Bounding H² instead of H: eight Majorana fermions with seven couplings

The γᵢ are Hermitian, with γᵢγⱼ + γⱼγᵢ = 2δᵢⱼ, and act on 16 states, of both fermion parities. A string is a Hermitian product such as iγ₁γ₂, and squares to 1. Enclose the lowest eigenvalue E₀ of
  (a) H = iγ₁γ₈ + iγ₄γ₆ + γ₂γ₃γ₄γ₆ − γ₂γ₃γ₄γ₇ + γ₂γ₅γ₆γ₇ + γ₃γ₄γ₆γ₇ + γ₄γ₅γ₆γ₇
  (b) H = 2iγ₁γ₈ + 2iγ₄γ₆ − γ₂γ₃γ₄γ₆ − γ₂γ₃γ₄γ₇ − γ₂γ₅γ₆γ₇ + 2γ₃γ₄γ₆γ₇ − γ₄γ₅γ₆γ₇

Bounds are rounded outwards (lower ones down, upper ones up). Percentages come from the rounded numbers as printed.

(a) A sum Σ aP of mutually anticommuting strings squares to Σ a², so it is at least −√(Σ a²). Splitting the terms into such groups,
  γ₂γ₃γ₄γ₆ − γ₂γ₃γ₄γ₇ + γ₃γ₄γ₆γ₇ ≥ −√(1 + 1 + 1) = −√3
  γ₂γ₅γ₆γ₇ + γ₄γ₅γ₆γ₇ ≥ −√(1 + 1) = −√2
  iγ₄γ₆ + iγ₁γ₈ ≥ −2 (term by term)
and E₀ ≥ −2 − √2 − √3 ≥ −5.1463.

In H², only commuting pairs leave cross terms:
  2(iγ₁γ₈)(iγ₄γ₆) = −2γ₁γ₄γ₆γ₈
  2(iγ₁γ₈)(γ₂γ₃γ₄γ₆) = 2iγ₁γ₂γ₃γ₄γ₆γ₈
  2(iγ₁γ₈)(−γ₂γ₃γ₄γ₇) = −2iγ₁γ₂γ₃γ₄γ₇γ₈
  2(iγ₁γ₈)(γ₂γ₅γ₆γ₇) = 2iγ₁γ₂γ₅γ₆γ₇γ₈
  2(iγ₁γ₈)(γ₃γ₄γ₆γ₇) = 2iγ₁γ₃γ₄γ₆γ₇γ₈
  2(iγ₁γ₈)(γ₄γ₅γ₆γ₇) = 2iγ₁γ₄γ₅γ₆γ₇γ₈
  2(iγ₄γ₆)(γ₂γ₃γ₄γ₆) = −2iγ₂γ₃
  2(iγ₄γ₆)(γ₃γ₄γ₆γ₇) = −2iγ₃γ₇
  2(iγ₄γ₆)(γ₄γ₅γ₆γ₇) = 2iγ₅γ₇
  2(γ₂γ₃γ₄γ₆)(γ₂γ₅γ₆γ₇) = 2γ₃γ₄γ₅γ₇
  2(γ₂γ₃γ₄γ₆)(γ₄γ₅γ₆γ₇) = 2γ₂γ₃γ₅γ₇
  2(−γ₂γ₃γ₄γ₇)(γ₂γ₅γ₆γ₇) = 2γ₃γ₄γ₅γ₆
  2(−γ₂γ₃γ₄γ₇)(γ₄γ₅γ₆γ₇) = 2γ₂γ₃γ₅γ₆
  2(γ₂γ₅γ₆γ₇)(γ₃γ₄γ₆γ₇) = −2γ₂γ₃γ₄γ₅
So H² = 7 − 2γ₁γ₄γ₆γ₈ + 2iγ₁γ₂γ₃γ₄γ₆γ₈ − 2iγ₁γ₂γ₃γ₄γ₇γ₈ + 2iγ₁γ₂γ₅γ₆γ₇γ₈ + 2iγ₁γ₃γ₄γ₆γ₇γ₈ + 2iγ₁γ₄γ₅γ₆γ₇γ₈ − 2iγ₂γ₃ − 2iγ₃γ₇ + 2iγ₅γ₇ + 2γ₃γ₄γ₅γ₇ + 2γ₂γ₃γ₅γ₇ + 2γ₃γ₄γ₅γ₆ + 2γ₂γ₃γ₅γ₆ − 2γ₂γ₃γ₄γ₅.

Grouping again,
  −2γ₂γ₃γ₄γ₅ + 2γ₂γ₃γ₅γ₆ + 2γ₃γ₄γ₅γ₆ − 2iγ₃γ₇ + 2iγ₅γ₇ ≤ √(4 + 4 + 4 + 4 + 4) = 2√5
  2γ₂γ₃γ₅γ₇ + 2γ₃γ₄γ₅γ₇ − 2iγ₁γ₂γ₃γ₄γ₇γ₈ ≤ √(4 + 4 + 4) = 2√3
  −2γ₁γ₄γ₆γ₈ + 2iγ₁γ₂γ₅γ₆γ₇γ₈ ≤ √(4 + 4) = 2√2
  2iγ₁γ₂γ₃γ₄γ₆γ₈ + 2iγ₁γ₃γ₄γ₆γ₇γ₈ ≤ √(4 + 4) = 2√2
  −2iγ₂γ₃ + 2iγ₁γ₄γ₅γ₆γ₇γ₈ ≤ 4 (term by term)
Thus H² ≤ 11 + 4√2 + 2√3 + 2√5 and E₀ ≥ −4.9592.

For an upper bound, start from the uniform mixture with γ₂γ₃γ₄γ₇ = 1, γ₂γ₅γ₆γ₇ = iγ₁γ₈ = −1. With c = cos θ and s = sin θ, U = exp(iθG/2) has U†PU = cP + i·sPG if P anticommutes with G. Apply U in turn for
  G = iγ₂γ₆, c₁ = 21/29, s₁ = −20/29
  G = iγ₆γ₇, c₂ = 21/29, s₂ = 20/29
  G = γ₂γ₄γ₅γ₇, c₃ = 4/5, s₃ = −3/5
  G = iγ₂γ₄, c₄ = 12/13, s₄ = 5/13
Only products of the fixed strings have nonzero means in the starting state, so ⟨iγ₁γ₈⟩ = −1, ⟨iγ₄γ₆⟩ = s₃c₄ = −36/65, ⟨γ₂γ₃γ₄γ₆⟩ = −c₁s₂ = −420/841, ⟨γ₂γ₃γ₄γ₇⟩ = c₁c₂c₃ = 1764/4205, ⟨γ₂γ₅γ₆γ₇⟩ = −c₃c₄ = −48/65, ⟨γ₃γ₄γ₆γ₇⟩ = s₁c₄ = −240/377, ⟨γ₄γ₅γ₆γ₇⟩ = −c₃s₄ = −4/13. This gives ⟨H⟩ = −1 − 36/65 − 420/841 − 1764/4205 − 48/65 − 240/377 − 4/13 ≤ −4.1555.

Hence −4.9592 ≤ E₀ ≤ −4.1555, a gap of 19% of the trial energy's depth below the spectrum's mean (at 0). Numerically (uncertified) E₀ ≈ −4.7229, so the upper bound has 71% of the slack.

(b) Grouping the terms,
  2iγ₄γ₆ − γ₂γ₅γ₆γ₇ ≥ −√(4 + 1) = −√5
  −γ₂γ₃γ₄γ₆ − γ₂γ₃γ₄γ₇ + 2γ₃γ₄γ₆γ₇ ≥ −√(1 + 1 + 4) = −√6
  −γ₄γ₅γ₆γ₇ + 2iγ₁γ₈ ≥ −3 (term by term)
and E₀ ≥ −3 − √5 − √6 ≥ −7.6856.

The cross terms are
  2(2iγ₁γ₈)(2iγ₄γ₆) = −8γ₁γ₄γ₆γ₈
  2(2iγ₁γ₈)(−γ₂γ₃γ₄γ₆) = −4iγ₁γ₂γ₃γ₄γ₆γ₈
  2(2iγ₁γ₈)(−γ₂γ₃γ₄γ₇) = −4iγ₁γ₂γ₃γ₄γ₇γ₈
  2(2iγ₁γ₈)(−γ₂γ₅γ₆γ₇) = −4iγ₁γ₂γ₅γ₆γ₇γ₈
  2(2iγ₁γ₈)(2γ₃γ₄γ₆γ₇) = 8iγ₁γ₃γ₄γ₆γ₇γ₈
  2(2iγ₁γ₈)(−γ₄γ₅γ₆γ₇) = −4iγ₁γ₄γ₅γ₆γ₇γ₈
  2(2iγ₄γ₆)(−γ₂γ₃γ₄γ₆) = 4iγ₂γ₃
  2(2iγ₄γ₆)(2γ₃γ₄γ₆γ₇) = −8iγ₃γ₇
  2(2iγ₄γ₆)(−γ₄γ₅γ₆γ₇) = −4iγ₅γ₇
  2(−γ₂γ₃γ₄γ₆)(−γ₂γ₅γ₆γ₇) = 2γ₃γ₄γ₅γ₇
  2(−γ₂γ₃γ₄γ₆)(−γ₄γ₅γ₆γ₇) = 2γ₂γ₃γ₅γ₇
  2(−γ₂γ₃γ₄γ₇)(−γ₂γ₅γ₆γ₇) = −2γ₃γ₄γ₅γ₆
  2(−γ₂γ₃γ₄γ₇)(−γ₄γ₅γ₆γ₇) = −2γ₂γ₃γ₅γ₆
  2(−γ₂γ₅γ₆γ₇)(2γ₃γ₄γ₆γ₇) = 4γ₂γ₃γ₄γ₅
So H² = 16 − 8γ₁γ₄γ₆γ₈ − 4iγ₁γ₂γ₃γ₄γ₆γ₈ − 4iγ₁γ₂γ₃γ₄γ₇γ₈ − 4iγ₁γ₂γ₅γ₆γ₇γ₈ + 8iγ₁γ₃γ₄γ₆γ₇γ₈ − 4iγ₁γ₄γ₅γ₆γ₇γ₈ + 4iγ₂γ₃ − 8iγ₃γ₇ − 4iγ₅γ₇ + 2γ₃γ₄γ₅γ₇ + 2γ₂γ₃γ₅γ₇ − 2γ₃γ₄γ₅γ₆ − 2γ₂γ₃γ₅γ₆ + 4γ₂γ₃γ₄γ₅.

Grouping again,
  4γ₂γ₃γ₄γ₅ − 2γ₂γ₃γ₅γ₆ − 2γ₃γ₄γ₅γ₆ − 8iγ₃γ₇ − 4iγ₅γ₇ ≤ √(16 + 4 + 4 + 64 + 16) = 2√26
  2γ₃γ₄γ₅γ₇ − 4iγ₁γ₄γ₅γ₆γ₇γ₈ ≤ √(4 + 16) = 2√5
  −8γ₁γ₄γ₆γ₈ − 4iγ₁γ₂γ₅γ₆γ₇γ₈ ≤ √(64 + 16) = 4√5
  −4iγ₁γ₂γ₃γ₄γ₆γ₈ − 4iγ₁γ₂γ₃γ₄γ₇γ₈ + 8iγ₁γ₃γ₄γ₆γ₇γ₈ ≤ √(16 + 16 + 64) = 4√6
  4iγ₂γ₃ + 2γ₂γ₃γ₅γ₇ ≤ 6 (term by term)
Thus H² ≤ 22 + 6√5 + 4√6 + 2√26 and E₀ ≥ −7.444.

For an upper bound, start from the uniform mixture with iγ₄γ₆ = iγ₃γ₇ = iγ₁γ₈ = −1. Apply U in turn for
  G = iγ₂γ₇, c₁ = 15/17, s₁ = −8/17
  G = γ₂γ₄γ₅γ₇, c₂ = 15/17, s₂ = −8/17
  G = iγ₃γ₅, c₃ = 24/25, s₃ = 7/25
  G = iγ₂γ₆, c₄ = 40/41, s₄ = 9/41
Then ⟨iγ₁γ₈⟩ = −1, ⟨iγ₄γ₆⟩ = −c₂c₄ = −600/697, ⟨γ₂γ₃γ₄γ₆⟩ = −s₁c₃ = 192/425, ⟨γ₂γ₃γ₄γ₇⟩ = c₁c₃s₄ = 648/3485, ⟨γ₂γ₅γ₆γ₇⟩ = −s₂c₃ = 192/425, ⟨γ₃γ₄γ₆γ₇⟩ = −c₁c₃c₄ = −576/697, ⟨γ₄γ₅γ₆γ₇⟩ = c₁s₃c₄ = 168/697. This gives ⟨H⟩ = 2·(−1) + 2·(−600/697) − 192/425 − 648/3485 − 192/425 + 2·(−576/697) − 168/697 ≤ −6.7049.

Hence −7.444 ≤ E₀ ≤ −6.7049, a gap of 11% of the trial energy's depth below the spectrum's mean (at 0). Numerically E₀ ≈ −7.1482, so the upper bound has 60% of the slack.